A moment bootstrap for the spinless t–V model on the square bilayer at n = 1/3

Spinless fermions move on an infinite two-dimensional lattice with sites A and B in each cell. Each cell's bonds, with the far end's cell offset in brackets, are of two types:
  α: A–A(1,0), B–B(1,0), A–A(0,1), B–B(0,1)
  β (between the layers): A–B
Each site has five bonds.

  H = Σ_bonds [−t T_ij + V n_i n_j],

with T_ij = c†_i c_j + h.c. and n_i = c†_i c_i. Here t = 1 and V = 3. There are n = 1/3 fermions per site, or 2/3 per cell, and e is the ground-state energy per site. Which families of operators raise the lower bound on e most?

Bounds on e are rounded outwards (lower ones down, upper ones up). Gaps and percentages come from the rounded bounds.

For any operators O_a, the matrix ⟨O_a† O_b⟩ is positive semidefinite. The expectation values (moments) of a ground state averaged over the symmetries of H obey this. So the least energy of all symmetric moments that do, and that have the given density, is a lower bound, which a sum of squares certifies. Sites are named by position, so B10 is site B of cell (1,0). The equation of motion
  [c(A11), H] = −[c(A01) + c(A10) + c(B11) + c(A12) + c(A21)] + 3 [n(A01) + n(A10) + n(B11) + n(A12) + n(A21)] c(A11)
suggests which O to try.

Positive density matrices on single bonds, kept throughout, give e ≥ −1.6667. At that optimum the amplitudes g = ⟨c†_i c_j⟩ around a site have Σg² = 5 × 0.33334² ≈ 0.556, above Pauli's limit ⟨n⟩(1 − ⟨n⟩) = 0.333 × 0.667 ≈ 0.222. Operators are taken from windows: those of radius 0 to 4, counted in bonds, around the sites A00 A01 hold 2, 10, 26, 50 and 82 sites. Taking as O every c_i and c†_i in the largest window gives −0.8472. With windows of radius 0, 1, 2, 3 and 4 this bound is −1.6667, −0.9676, −0.8875, −0.8591 and −0.8472.

Upper bounds come from trial states. Uncorrelated sites, filled at random, have energy 5/6. A Hartree–Fock state in a tripled cell (densities that differ by up to 0.76 on equivalent sites) gives e ≤ −0.3241. Separate strips holding 13/15 of the bonds, in matrix-product states of bond dimension 50, give e ≤ −0.2893. Large domains of trial states with densities 1/4 and 1/2 give e ≤ −0.3512. A gap is the distance from a lower bound to −0.3512, relative to the energy 5/6 + 0.3512 ≈ 1.1845 gained over the uncorrelated sites.

Each round now tries every remaining family and keeps the best. One-site operators fill the window of radius 3, and the others that of radius 2, which has 42 bonds. Here a pair i, j is a bond; a triple i, j, k is any three connected sites; l is two bonds from i; ñ_i = n_i − ½. Adjoints are included. The 6-site ρ is the density matrix of the sites A00 B00 A01 B01 A10 B10. Trials above a size limit were skipped. Each entry is the rise of the rounded lower bound, in percent of the distance 0.4960 from −0.8472 to the upper bound, and 0 stands for anything under 0.05.
family | new moments at first | round 1 | round 2 | round 3
{n_i, c†_i c_j} | 172 | 0 | 0 | 0.2
c_i c_j | 49 | 0 | 0 | 0
ñ_i c_j | 270 | 47.1 | kept | kept
c_i c_j c_k | 413 | 0 | 0 | 0
c†_i c_l | 317 | 0 | 0 | 0
c_i c_l | 164 | 0 | 0 | 0
ñ_i c_l | 810 | 0 | not tried | not tried
6-site ρ | 139 | 9.0 | 4.3 | kept

In the ladder each row adds to those above it. The last columns are some uncertified means at one optimum. Sums and limits use their unrounded values.
added | moments | largest matrix | seconds for this solve alone | lower bound | gap | T_ij on α | n_i n_j on α | T_ij on β | n_i n_j on β | Σg² | Pauli's limit
bonds only | 5 | 2 | <0.1 | −1.6667 | 111% | 0.667 | 0.000 | 0.667 | 0.000 | 0.556 | 0.222
c_i | 57 | 82 | 0.2 | −0.8472 | 42% | 0.351 | 0.000 | 0.291 | 0.000 | 0.144 | 0.222
ñ_i c_j | 327 | 166 | 2 | −0.6136 | 22% | 0.291 | 0.014 | 0.275 | 0.015 | 0.103 | 0.222
6-site ρ | 441 | 166 | 3 | −0.5922 | 20% | 0.295 | 0.014 | 0.238 | 0.021 | 0.101 | 0.222
{n_i, c†_i c_j} | 591 | 166 | 4 | −0.5912 | 20% | 0.294 | 0.014 | 0.241 | 0.020 | 0.101 | 0.222

From the bound −0.5912 after round 3, leaving out c_i costs 0.2119; ñ_i c_j costs 0.1606; 6-site ρ costs 0.0224; {n_i, c†_i c_j} costs 0.0010.

The gap 0.2400 of the best bound splits among the terms of H by the difference of their uncertified means:
term | coefficient per site | mean in the bound | in the best trial state | part of the gap
T_ij on α bonds | −2 | 0.2937 | 0.1500 | 0.287
n_i n_j on α bonds | 6 | 0.0143 | 0.0214 | 0.043
T_ij on β bonds | −0.5 | 0.2408 | 0.3828 | −0.071
n_i n_j on β bonds | 1.5 | 0.0204 | 0.0079 | −0.019

Result: −0.5912 ≤ e ≤ −0.3512, a gap of 20%. The best single-domain mean-field energy found, −0.3241, is too high by 0.0271 to 0.2671.